Magnetization curves of an Ising model on the square lattice, with J₁, J₂, J₃ and J₄

The infinite square lattice consists of the integer points (x, y), with metric R² = x² + y². Each site has a spin σ = ±1, and H = Σ J σᵢσⱼ, counting each pair once, with couplings labelled by symmetry class.

class | R² | example | pairs per site
1 | 1 | (0,0) to (1,0) | 2
2 | 2 | (0,0) to (1,1) | 2
3 | 4 | (0,0) to (2,0) | 2
4 | 5 | (0,0) to (2,1) | 4

Bound the least energy per site E₀ at each magnetization M from 0 to 1, for (J₁, J₂, J₃, J₄) = (8, 2, −2, 1), (20, −13, 5, −10), (8, −6, 4, 5), (6, 3, 1, −1), (2, 1, 1, −1), (20, 8, 10, 9), (12, 7, 2, 6) and (8, 8, 1, 7).

With spatial averages M = ⟨σ⟩ and C = ⟨σᵢσⱼ⟩, the energy per site is E = 2J₁C₁ + 2J₂C₂ + 2J₃C₃ + 4J₄C₄. An inequality that holds in every state of a small cluster can be averaged over all the cluster's symmetry images. That makes it a linear constraint on these moments in any configuration, periodic or not. Below, a, b, c, … are the values on a cluster's sites, in order, and brackets give the classes of their pairs. Coexisting domains of two structures attain the chord between their points (M, E). Kanamori's method proves a chord to be E₀ by writing E minus the chord as a sum of nonnegative terms.

For (8, 2, −2, 1), E = 16C₁ + 4C₂ − 4C₃ + 4C₄. A search of periodic cells suggests these structures, with moments (M, C₁, C₂, C₃, C₄):
I: σ = −1 only where x + y ≡ 0 mod 2 (2-site √2×√2 cell); (0, −1, 1, 1, −1); E = −20
II: σ = −1 only at (0,0), with periods (2,0), (0,2) (4-site 2×2 cell); (1/2, 0, 0, 1, 0); E = −4
III: σ = +1 everywhere; (1, 1, 1, 1, 1); E = 20

On the pair a (0,0), b (1,0) [in class 1], L₁ = ⟨(1−a)(1−b)⟩ = 1 − 2M + C₁ ≥ 0.
On the 4-site cluster a (−1,−1), b (0,0), c (1,0), d (0,1) [bc, bd in class 1; ab, cd in 2; ac, ad in 4], ⟨(a+b+c+d−1)²⟩ = 5 − 8M + 4C₁ + 4C₂ + 4C₄ ≥ 1, as the sum is odd, so L₂ = 1 − 2M + C₁ + C₂ + C₄ ≥ 0.
Chord I–II is exact, as E − (32M − 20) = 12L₁ + 4L₂ + 4(1 − C₃) ≥ 0.
On (0,0), (2,1) [in class 4], L₃ = ⟨(1−a)(1−b)⟩ = 1 − 2M + C₄ ≥ 0.
On (0,0), (1,1) [in class 2], L₄ = ⟨(1−a)(1−b)⟩ = 1 − 2M + C₂ ≥ 0.
Chord II–III is exact, as E − (48M − 28) = 16L₁ + 4L₃ + 4L₄ + 4(1 − C₃) ≥ 0.

So in a field, with energy E − hM, M = 0 for 0 < h < 32, M = 1/2 for 32 < h < 48 and M = 1 for h > 48. A linear program at fixed M also bounds E₀, starting from the range that the one-site moment leaves each term alone (Fréchet's inequalities). The table gives its bound at the M of I and II as larger clusters are admitted, and the worst gap there, relative to the 20 by which I beats a random arrangement with the same M, which has E = 0.

M | 0 | 1/2 | gap
each term alone (Fréchet) | −28 | −4 | 40%
plus L on ≤ 4 sites | −20 | −4 | 0

For (20, −13, 5, −10), E = 40C₁ − 26C₂ + 10C₃ − 40C₄. The candidates are:
IV: σ = −1 only where 2x + y ≡ 0, 1 mod 4 (4-site cell); (0, −1/2, 0, 0, 1/2); E = −40
V: σ = −1 only where x − y ≡ 0 mod 3 (3-site cell); (1/3, −1/3, 1/3, −1/3, 1/3); E = −116/3
III: M = 1, E = −16

On (0,0), (2,0), (1,2) [ab in 3; ac, bc in 4], (a+b−c)² ≥ 1 gives L₅ = 1 + C₃ − 2C₄ ≥ 0.
On (0,0), (1,0), (2,1) [ab in 1; bc in 2; ac in 4], (a+b−c)² ≥ 1 gives L₆ = 1 + C₁ − C₂ − C₄ ≥ 0.
On (0,0), (1,0), (2,0) [ab, bc in 1; ac in 3], (a+b+c)² ≥ 1 gives L₇ = 1 + 2C₁ + C₃ ≥ 0.
On the sites of L₂, ⟨(b+c+d−a−1)²⟩ = 5 − 4M + 4C₁ − 4C₄ ≥ 1, so L₈ = 1 − M + C₁ − C₄ ≥ 0.
Chord IV–V is exact, as E − (4M − 40) = 5L₅ + 26L₆ + 5L₇ + 4L₈ ≥ 0.
On (0,0), (2,0) [in class 3], L₉ = ⟨(1−a)(1−b)⟩ = 1 − 2M + C₃ ≥ 0.
Chord V–III is exact, as E − (34M − 50) = 14L₁ + 7L₅ + 26L₆ + 3L₉ ≥ 0.
So M = 0 for 0 < h < 4, M = 1/3 for 4 < h < 34 and M = 1 for h > 34. At M = 0 the linear program's bound, with Fréchet's inequalities always kept, drops from −40 to −50 without L₅, −66 without L₆, −50 without L₇ and −44 without L₈. No other single L matters there.

For (8, −6, 4, 5), E = 16C₁ − 12C₂ + 8C₃ + 20C₄. The candidates are:
I: M = 0, E = −40
VI: σ = −1 only where x − y ≡ 0 mod 4 (4-site cell); (1/2, 0, 1/2, 0, 0); E = −6
III: M = 1, E = 32

On (0,0), (2,0), (1,1) [ac, bc in 2; ab in 3], (a+b−c)² ≥ 1 gives L₁₀ = 1 − 2C₂ + C₃ ≥ 0.
On a (−1,0), b (0,0), c (1,0), d (0,2) [ab, bc in 1; ac, bd in 3; ad, cd in 4], ⟨(a+b+c+d−1)²⟩ = 5 − 8M + 4C₁ + 4C₃ + 4C₄ ≥ 1, so L₁₁ = 1 − 2M + C₁ + C₃ + C₄ ≥ 0.
Chord I–VI is exact, as E − (68M − 40) = 14L₁ + 18L₃ + 6L₁₀ + 2L₁₁ ≥ 0.
Chord VI–III is exact, as E − (76M − 44) = 16L₁ + 20L₃ + 2L₉ + 6L₁₀ ≥ 0.
So M = 0 for 0 < h < 68, M = 1/2 for 68 < h < 76 and M = 1 for h > 76.

For (6, 3, 1, −1), E = 12C₁ + 6C₂ + 2C₃ − 4C₄. The candidates are:
IV: M = 0, E = −8
V: M = 1/3, E = −4
VII: σ = −1 only where 2x + y ≡ 0 mod 4 (4-site cell); (1/2, 0, 0, 1/2, 1/2); E = −1
VIII: σ = −1 only where 2x − y ≡ 0 mod 5 (5-site √5×√5 cell); (3/5, 1/5, 1/5, 1/5, 3/5); E = 8/5
III: M = 1, E = 16

On the square a (0,0), b (1,0), c (0,1), d (1,1) [ab, ac, bd, cd in 1; ad, bc in 2], ⟨(a+b+c+d−1)²⟩ = 5 − 8M + 8C₁ + 4C₂ ≥ 1, so L₁₂ = 1 − 2M + 2C₁ + C₂ ≥ 0.
Chord IV–V is exact, as E − (12M − 8) = 2L₅ + 6L₁₂ ≥ 0.
On the centred square a (0,−1), b (−1,0), c (0,0), d (1,0), e (0,1) [ac, bc, cd, ce in 1; ab, ad, be, de in 2; ae, bd in 3], ⟨(a+b+c+d+e−2)²⟩ = 9 − 20M + 8C₁ + 8C₂ + 4C₃ ≥ 1, so L₁₃ = 2 − 5M + 2C₁ + 2C₂ + C₃ ≥ 0.
Chord V–VII is exact, as E − (18M − 10) = 4L₈ + 2L₁₂ + 2L₁₃ ≥ 0.
Chord VII–VIII is exact, as E − (26M − 14) = 4L₁ + 2L₄ + 4L₈ + 2L₁₃ ≥ 0.
Chord VIII–III is exact, as E − (36M − 20) = 12L₁ + 6L₄ + 2L₅ ≥ 0.
So M = 0 for 0 < h < 12, M = 1/3 for 12 < h < 18, M = 1/2 for 18 < h < 26, M = 3/5 for 26 < h < 36 and M = 1 for h > 36. At M = 0 the linear program's bound drops from −8 to −10 without L₅ and −12 without L₁₂. No other single L matters there.

For (2, 1, 1, −1), E = 4C₁ + 2C₂ + 2C₃ − 4C₄. The candidates are:
IV: M = 0, E = −4
V: M = 1/3, E = −8/3
VIII: M = 3/5, E = −4/5
III: M = 1, E = 4

Chord IV–V is exact, as E − (4M − 4) = 2L₅ + 2L₁₂ ≥ 0.
Chord V–VIII is exact, as E − (7M − 5) = L₅ + 2L₈ + L₁₃ ≥ 0.
Chord VIII–III is exact, as E − (12M − 8) = 4L₁ + 2L₄ + 2L₅ ≥ 0.
So M = 0 for 0 < h < 4, M = 1/3 for 4 < h < 7, M = 3/5 for 7 < h < 12 and M = 1 for h > 12. At M = 0 the linear program's bound drops from −4 to −7 without L₅ and −5 without L₁₂. No other single L matters there.

For (20, 8, 10, 9), E = 40C₁ + 16C₂ + 20C₃ + 36C₄. The candidates are:
I: M = 0, E = −40
IX: σ = −1 only at (0,0), (1,1), (1,3), with periods (2,2), (2,−2) (8-site 2√2×2√2 cell); (1/4, −1/2, 1/2, 1/2, −1/2); E = −20
VI: M = 1/2, E = 8
X: σ = −1 only at (0,0), with periods (2,2), (2,−2) (8-site 2√2×2√2 cell); (3/4, 1/2, 1/2, 1/2, 1/2); E = 56
III: M = 1, E = 112

Chord I–IX is exact, as E − (80M − 40) = 4L₁ + 16L₂ + 20L₁₁ ≥ 0.
On a (0,0), b (1,0), c (2,0), d (0,1), e (2,1), f (0,2), g (1,2), add these lines, whose means follow the arrows:
  −2c − 3(b + d + e + f + g) − 5a → −22M
  2(ab + ad + df) + bc + ce + fg → 9C₁
  bd + be + dg + eg → 4C₂
  2af + ac + bg + de → 5C₃
  2(ae + ag) + bf + cg + ef → 7C₄
Over 2⁷ states the least sum is −9, so L₁₄ = 9 − 22M + 9C₁ + 4C₂ + 5C₃ + 7C₄ ≥ 0.
Chord IX–VI is exact, as E − (112M − 48) = 4L₁ + 8L₃ + 4L₁₄ ≥ 0.
On a (−1,0), b (0,0), c (1,0), d (2,0), e (−1,1), f (0,1), g (1,1), k (2,1), l (0,2), m (1,2), add:
  −3(a + d) − 6(b + c + e + f + g + k + l + m) → −54M
  ae + bc + bf + cg + dk + ef + fg + fl + gk + gm + lm → 11C₁
  be + bg + cf + ck + el + fm + gl + km → 8C₂
  ac + bd + bl + cm + eg + fk → 6C₃
  ag + al + bk + bm + ce + cl + df + dm + em + kl → 10C₄
  ek − ad → 0, in a further class 6, with R² = 9
Over 2¹⁰ states the least sum is −23, so L₁₅ = 23 − 54M + 11C₁ + 8C₂ + 6C₃ + 10C₄ ≥ 0.
Chord VI–X is exact, as E − (192M − 88) = 18L₁ + 16L₃ + 8L₉ + 2L₁₅ ≥ 0.
Chord X–III is exact, as E − (224M − 112) = 40L₁ + 36L₃ + 16L₄ + 20L₉ ≥ 0.
So M = 0 for 0 < h < 80, M = 1/4 for 80 < h < 112, M = 1/2 for 112 < h < 192, M = 3/4 for 192 < h < 224 and M = 1 for h > 224. At M = 0 the linear program's bound drops from −40 to −46 without L₂ and −232/5 without L₁₁. No other single L matters there.

For (12, 7, 2, 6), E = 24C₁ + 14C₂ + 4C₃ + 24C₄. The candidates are:
I: M = 0, E = −30
IX: M = 1/4, E = −15
II: M = 1/2, E = 4
X: M = 3/4, E = 33
III: M = 1, E = 66

Chord I–IX is exact, as E − (60M − 30) = 6L₁ + 14L₂ + 6L₃ + 4L₁₁ ≥ 0.
On a (0,−1), b (−1,0), c (0,0), d (1,0), e (0,1), f (1,1), add:
  −3(a + b + d + e) − 5(c + f) → −22M
  2(ac + bc + cd + ce + df + ef) → 12C₁
  3cf + ab + ad + be + de → 7C₂
  ae + bd → 2C₃
  2(af + bf) → 4C₄
Over 2⁶ states the least sum is −9, so L₁₆ = 9 − 22M + 12C₁ + 7C₂ + 2C₃ + 4C₄ ≥ 0.
Chord IX–II is exact, as E − (76M − 34) = 16L₃ + 2L₁₆ ≥ 0.
On the sites of L₁₅, add:
  −3(a + d) − 6(b + c + e + f + g + k + l + m) → −54M
  ab + ae + bc + bf + cd + cg + dk + ef + fg + fl + gk + gm + lm → 13C₁
  af + be + bg + cf + ck + dg + el + fm + gl + km → 10C₂
  bl + cm + eg + fk → 4C₃
  al + bk + bm + ce + cl + dm + em + kl → 8C₄
  ek − ad → 0, in class 6
Over 2¹⁰ states the least sum is −23, so L₁₇ = 23 − 54M + 13C₁ + 10C₂ + 4C₃ + 8C₄ ≥ 0.
Chord II–X is exact, as E − (116M − 54) = 11L₁ + 16L₃ + 4L₄ + L₁₇ ≥ 0.
Chord X–III is exact, as E − (132M − 66) = 24L₁ + 24L₃ + 14L₄ + 4L₉ ≥ 0.
So M = 0 for 0 < h < 60, M = 1/4 for 60 < h < 76, M = 1/2 for 76 < h < 116, M = 3/4 for 116 < h < 132 and M = 1 for h > 132. At M = 0 the linear program's bound drops from −30 to −34 without L₂. No other single L matters there.

For (8, 8, 1, 7), E = 16C₁ + 16C₂ + 2C₃ + 28C₄. The candidates are:
I: M = 0, E = −26
XI: σ = −1 only where y ≡ 0 mod 3 (3-site cell); (1/3, 1/3, −1/3, 1/3, −1/3); E = −26/3
II: M = 1/2, E = 2
X: M = 3/4, E = 31
III: M = 1, E = 62

On a (0,0), b (2,0), c (0,1), d (1,2) [ac in 1; cd in 2; ab in 3; ad, bc, bd in 4], ⟨(a+b+c+d−1)²⟩ = 5 − 8M + 2C₁ + 2C₂ + 2C₃ + 6C₄ ≥ 1, so L₁₈ = 2 − 4M + C₁ + C₂ + C₃ + 3C₄ ≥ 0.
Chord I–XI is exact, as E − (52M − 26) = 14L₂ + 8L₃ + 2L₁₈ ≥ 0.
On a (0,0), b (2,0), c (0,1), d (1,1), e (1,2) [ac, cd, de in 1; ad, bd, ce in 2; ab in 3; ae, bc, be in 4], ⟨(a+b+c+d+e−2)²⟩ = 9 − 20M + 6C₁ + 6C₂ + 2C₃ + 6C₄ ≥ 1, so L₁₉ = 4 − 10M + 3C₁ + 3C₂ + C₃ + 3C₄ ≥ 0.
Chord XI–II is exact, as E − (64M − 30) = 10L₂ + 12L₃ + 2L₁₉ ≥ 0.
Chord II–X is exact, as E − (116M − 56) = (19/2)L₁ + 24L₃ + 11L₄ + (1/2)L₁₇ ≥ 0.
Chord X–III is exact, as E − (124M − 62) = 16L₁ + 28L₃ + 16L₄ + 2L₉ ≥ 0.
So M = 0 for 0 < h < 52, M = 1/3 for 52 < h < 64, M = 1/2 for 64 < h < 116, M = 3/4 for 116 < h < 124 and M = 1 for h > 124. At M = 0 the linear program's bound drops from −26 to −98/3 without L₂ and −30 without L₁₈. No other single L matters there.

The searches whose results were kept took 0.6 s.